Freezing one spin at a time: a lower bound for a 12-site piece of the triangular lattice in the Hubbard model

The sites, with one orbital each, lie on a triangular grid:

   1   2   3       4
 5       6   7   8   9
      10  11  12

The 18 nearest-neighbour bonds are 1–2–3, 6–7–8–9, 10–11–12, 1–5, 2–6, 3–6, 3–7, 4–8, 4–9, 6–10, 6–11, 7–11, 7–12 and 8–12. The Hamiltonian is H = −t Σ hᵢⱼ + Σ εᵢnᵢ + U Σ nᵢ↑nᵢ↓, where hᵢⱼ = Σσ (c†ᵢσ cⱼσ + h.c.) hops along a bond. Here t = 1 and U = 8, so energies are in units of t. The site energy εᵢ is 3 on site 3, and 0 elsewhere.

We bound E₀, the lowest energy of this finite lattice model with 12 electrons, from below using only 12×12 matrices.

Bounds are rounded outwards (lower ones down, upper ones up), unless marked “about”. Gaps and percentages come from the printed numbers.

The one-electron levels are −3.5040, −2.1663, −1.4956, −0.7852, −0.3983, 0.5116, 1 (twice), 1.2748, 1.8884, 1.9817 and 3.6928, so 12 free electrons close a shell below a gap of 0.4884. Minimizing the one-body part and the interaction separately gives about −15.68. From above, the best determinant found, which breaks spin symmetry with |n↑ − n↓| up to 0.97, gives −0.467 and a Lanczos vector of spin 0 over 853,776 determinants gives E₀ ≤ −1.636, a correlation energy of 1.169.

Every multiplet has a state with six electrons of each spin. Write H = H↑ + H↓, where H↑ has the up spins' one-body terms and half of the interaction. The down electrons don't move in H↑ (a Falicov–Kimball model), so its minimum is found by freezing them on six sites, raising those by 4, and filling the lowest six levels. H↓ has the same minimum. There are 924 patterns, in 672 symmetry classes, and all were bounded in interval arithmetic in 0.03 s. These are the lowest eight and the highest two. A bond is cut if just one of its ends holds a frozen electron.

frozen on | equivalent patterns | bonds cut | moving electrons there | energy ≥
{1, 3, 4, 6, 8, 11} | 2 | 14 | 0.54 | −2.9438
{1, 3, 6, 8, 11, 12} | 1 | 13 | 0.51 | −2.8440
{3, 4, 5, 6, 8, 11} | 2 | 13 | 0.52 | −2.7788
{1, 3, 4, 6, 11, 12} | 2 | 13 | 0.51 | −2.7726
{1, 3, 4, 6, 9, 11} | 1 | 12 | 0.55 | −2.7348
{1, 3, 4, 7, 8, 11} | 2 | 12 | 0.55 | −2.7279
{1, 3, 7, 8, 10, 11} | 1 | 12 | 0.51 | −2.6847
{1, 3, 4, 6, 7, 12} | 2 | 12 | 0.52 | −2.6838
{1, 4, 5, 9, 10, 11} | 1 | 7 | 1.27 | 0.6739
{1, 2, 4, 5, 8, 9} | 1 | 4 | 1.17 | 0.8327

With {1, 3, 4, 6, 8, 11} frozen, the filled levels are −2.134, −0.782, −0.483, −0.289, −0.097 and 0.842, and the next is 3.589. No pattern cuts more than its 14 bonds. Before rounding, the filled levels add up to the table's first energy, so E₀ ≥ 2×(−2.9438) = −5.8876. That closes 70% of the distance from −15.68 to the upper bound and leaves 364% of the correlation energy.

Nothing yet makes the frozen and the moving electrons share one density, as the two spins do at Sᶻ = 0 in any multiplet. Adding Σ wᵢ(nᵢ↑ − nᵢ↓) to H↑ and subtracting it from H↓ leaves H unchanged, and keeps the halves mirror images. A moving electron now pays wᵢ and a frozen one −wᵢ. The table gives mean densities per spin and site for the pattern above, each rounded on its own, and tuned values of w, with w₁ = 0.

equivalent sites | frozen | moving | trial state | w
1 | 1 | 0.09 | 0.50 | 0
2 | 0 | 0.90 | 0.51 | −0.06
3 | 1 | 0.04 | 0.44 | −1.57
4, 9 | 1/2 | 0.47 | 0.49 | −0.06
5 | 0 | 0.95 | 0.50 | −0.06
6 | 1 | 0.14 | 0.51 | −0.25
7 | 0 | 0.88 | 0.52 | −0.23
8 | 1 | 0.11 | 0.50 | −0.11
10 | 0 | 0.90 | 0.50 | −0.04
11 | 1 | 0.10 | 0.50 | −0.07
12 | 0 | 0.95 | 0.51 | −0.05

lowest patterns now | bonds cut | filled levels' sum ≥ | Σw over the pattern | energy ≥
{2, 4, 5, 6, 7, 12} | 13 | −2.1830 | −0.71 | −1.4730
{2, 4, 5, 7, 10, 12} | 14 | −1.9716 | −0.5 | −1.4716
{1, 3, 4, 6, 8, 11} | 14 | −3.5292 | −2.06 | −1.4692
{1, 4, 6, 7, 10, 12} | 13 | −2.0992 | −0.63 | −1.4692
{1, 4, 6, 8, 11, 12} | 12 | −2.0050 | −0.54 | −1.4650
{1, 4, 6, 7, 8, 11} | 12 | −2.1825 | −0.72 | −1.4625

So E₀ ≥ 2×(−1.4730) = −2.9460, and the gap shrinks by 69%, to 112% of the correlation energy. For other U and electron numbers N the same steps give:

U | N | a lowest pattern at w = 0 | bonds cut | E₀ ≥ | with tuned w | E₀ ≤ (determinant)
−4 | 12 | {2, 4, 5, 7, 10, 12} | 14 | −32.997 | −32.358 | −30.532
0.5 | 12 | {3, 4, 6, 8, 9, 11} | 10 | −14.589 | −14.094 | −14.027
2 | 12 | {1, 3, 4, 6, 8, 11} | 14 | −11.685 | −10.370 | −9.230
4 | 12 | {1, 3, 4, 6, 8, 11} | 14 | −8.997 | −6.802 | −4.406
16 | 12 | {1, 3, 4, 6, 8, 11} | 14 | −3.322 | −0.325 | 1.255
8 | 6 | {3, 5, 10} | 6 | −13.257 | −11.801 | −9.319
8 | 8 | {3, 5, 10, 11} | 8 | −12.690 | −11.262 | −8.164
8 | 10 | {3, 4, 5, 11, 12} | 11 | −10.096 | −8.639 | −5.766
8 | 14 | {2, 3, 6, 7, 8, 11, 12} | 5 | 5.804 | 9.297 | 12.427
8 | 16 | {1, 2, 3, 6, 7, 8, 11, 12} | 5 | 21.509 | 24.490 | 26.731
8 | 18 | {2, 3, 4, 6, 7, 8, 10, 11, 12} | 3 | 39.152 | 42.133 | 43.163